²⁶F in the d5/2–s1/2–d3/2 shell model with a quadrupole force

²⁶F is modelled as one proton and nine neutrons outside an inert ¹⁶O core, in the finite basis of the orbits 0d5/2, 1s1/2 and 0d3/2 at ε = 0, 0.9 and 5.1 MeV. They interact only through the force −0.4 MeV·(r₁r₂/b²)² P₂(cos θ₁₂) between distinct nucleons, for oscillator orbitals of length b. Bound the ground-state energy E, the lowest of 394 levels.

Bounds are rounded outwards (lower ones down, upper ones up). Gaps come from the printed numbers, and each set of other percentages is rounded to sum to 100%, counting any unlisted rest.

Diagonal elements of the interaction V, in MeV:
d5/2–d5/2, J = 0…5: −1.12, −0.74, −0.11, 0.46, 0.56, −0.40
d5/2–s1/2, J = 2, 3: 0.16, −0.80 (T = 0) and −0.16, 0.80 (T = 1)
d5/2–d3/2, J = 1…4: −0.87, 0.30, 0.43, −0.40 (T = 0) and −0.70, −0.08, 0.80, −0.16 (T = 1)
s1/2–s1/2, J = 0, 1: 0, 0
s1/2–d3/2, J = 1, 2: −0.80, −0.16 (T = 0) and 0.80, 0.16 (T = 1)
d3/2–d3/2, J = 0…3: −0.98, −0.20, 0.59, −0.20
Between J = 0 pairs in d5/2, s1/2, d3/2, V ≈ [−1.12, −1.39, −0.34; −1.39, 0, −1.13; −0.34, −1.13, −0.98].

Average over all determinants of protons (d5/2)¹, neutrons (d5/2)⁶ (s1/2)² (d3/2)¹. Pair counts times means of the unrounded V, isospin 0 then 1, are 3.5·(−0.160) + 17.5·0.224 for d5/2–d5/2, 1·(−0.400) + 13·0.400 for d5/2–s1/2, 0.5·(−0.070) + 6.5·0.070 for d5/2–d3/2 and 2·0.400 for s1/2–d3/2, with a mean of 0 for the other pair. With Σε = 6.9, this centroid, which E can't exceed, is about 16.28.

H is the sum over 45 pairs of V + (ε₁ + ε₂)/9, whose lowest eigenvalues, with their (J, T), are at least −2.340 (0, 1), −2.287 (1, 0), −1.714 (3, 0) and −1.538 (2, 1). So E ≥ 45·(−2.340) ≥ −105.30. By Yang's bound one pair state holds at most 10·16/(2·24) = 10/3 pairs, so filling the multiplets gives E ≥ 10·(−2.340) + 10·(−2.287) + (70/3)·(−1.714) + (5/3)·(−1.538) ≥ −88.83.

Minimizing ⟨H⟩ over two-body density matrices that obey necessary conditions gives a lower bound. Coupled to good angular momentum, the matrix has 63 entries, with ⟨T²⟩ ≥ 20. D, Q and G require ⟨O†O⟩ ≥ 0 for O = aa, a†a† and a†a, and T1 and T2 require ⟨O†O + OO†⟩ ≥ 0 for a†a†a† and a†a†a, in blocks labelled by the rank and isospin of O. Where a row's optimum clearly violates a block not yet imposed, one is named. The last row gives up isospin averaging, to fix exactly Z = 1 valence proton.
conditions | blocks, largest size | E ≥ | gap | violated eigenvalue | time
D | 10, 5 | −105.29 | 5554% | G(1, 0): −6.4 | 30 ms
DQ | 20, 5 | −101.32 | 5370% | G(1, 0): −4.0 | 50 ms
DG | 22, 8 | 4.08 | 467% | Q(3, 0): −0.081 | 70 ms
DQG | 32, 8 | 4.51 | 447% | T2(3/2, 1/2): −0.17 | 90 ms
+T1 | 45, 22 | 7.93 | 288% | T2(3/2, 1/2): −0.12 | 0.2 s
+T2 | 60, 66 | 9.42 | 219% | – | 0.9 s
+sharp Z | 64, 130 | 13.71 | 20% | – | 32 s
From above, Hartree–Fock (0.1 s) gives 15.50 and diagonalization (394 states, 30 ms) gives 14.13. So 13.71 ≤ E ≤ 14.13 MeV, with the lower bound from the +sharp Z row, whose own certificate isn't printed. Gaps to that upper bound are shares of 2.15 MeV, the trial state's gain below the centroid.

In the trial state, the DQG certificate's squares make up its gap of 9.62 MeV (D 66%, G 32%, Q 2%). Of its 12 G blocks, these matter most. Listed, from unrounded values, are the lowest eigenvalue at the DQ optimum, the MeV lost if the block is dropped, its squares' value in the trial state, and the main transitions in its leading square (where that is well determined).
block | eigenvalue | loss | value | transitions
(1, 0) | −4.00 | 19 | 0.93 | 37% d3/2→d5/2, 32% d3/2→d3/2, 30% d5/2→d5/2
(3, 0) | −4.00 | 8.0 | 1.30 | 29% d5/2→s1/2, 28% d5/2→d5/2, 25% s1/2→d5/2
(2, 0) | −4.00 | 7.6 | 0.50 | 51% d3/2→d5/2, 23% d5/2→d5/2, 8% d3/2→s1/2
(0, 0) | 2.50 | 0.79 | 0.30 | –

The orbits' occupations (uncertified), and the number of pairs in the fullest J = 0 isotriplet, with I the total spin:
optimum | d5/2 | s1/2 | d3/2 | pairs | ⟨I²⟩
DQ | 6.00 | 2.00 | 2.00 | 45.00 | −492.0
DQG | 5.99 | 2.03 | 1.97 | 1.69 | 0.0
+T1 | 6.14 | 1.54 | 2.32 | 1.79 | 0.009
+T2 | 6.40 | 1.79 | 1.81 | 1.25 | 0.4
Hartree–Fock | 6.79 | 1.97 | 1.24 | 1.13 | 10.5
diagonalization | 6.78 | 1.82 | 1.40 | 1.12 | 2.0

With ⟨H⟩ ≤ 14.13 added, the last rung proves that the lowest state has, on average, 6.08 to 6.94 nucleons in d5/2, 1.35 to 2.33 in s1/2 and 1.17 to 2.11 in d3/2. So d5/2 holds at least 0.06 fewer than the 7 of simple filling.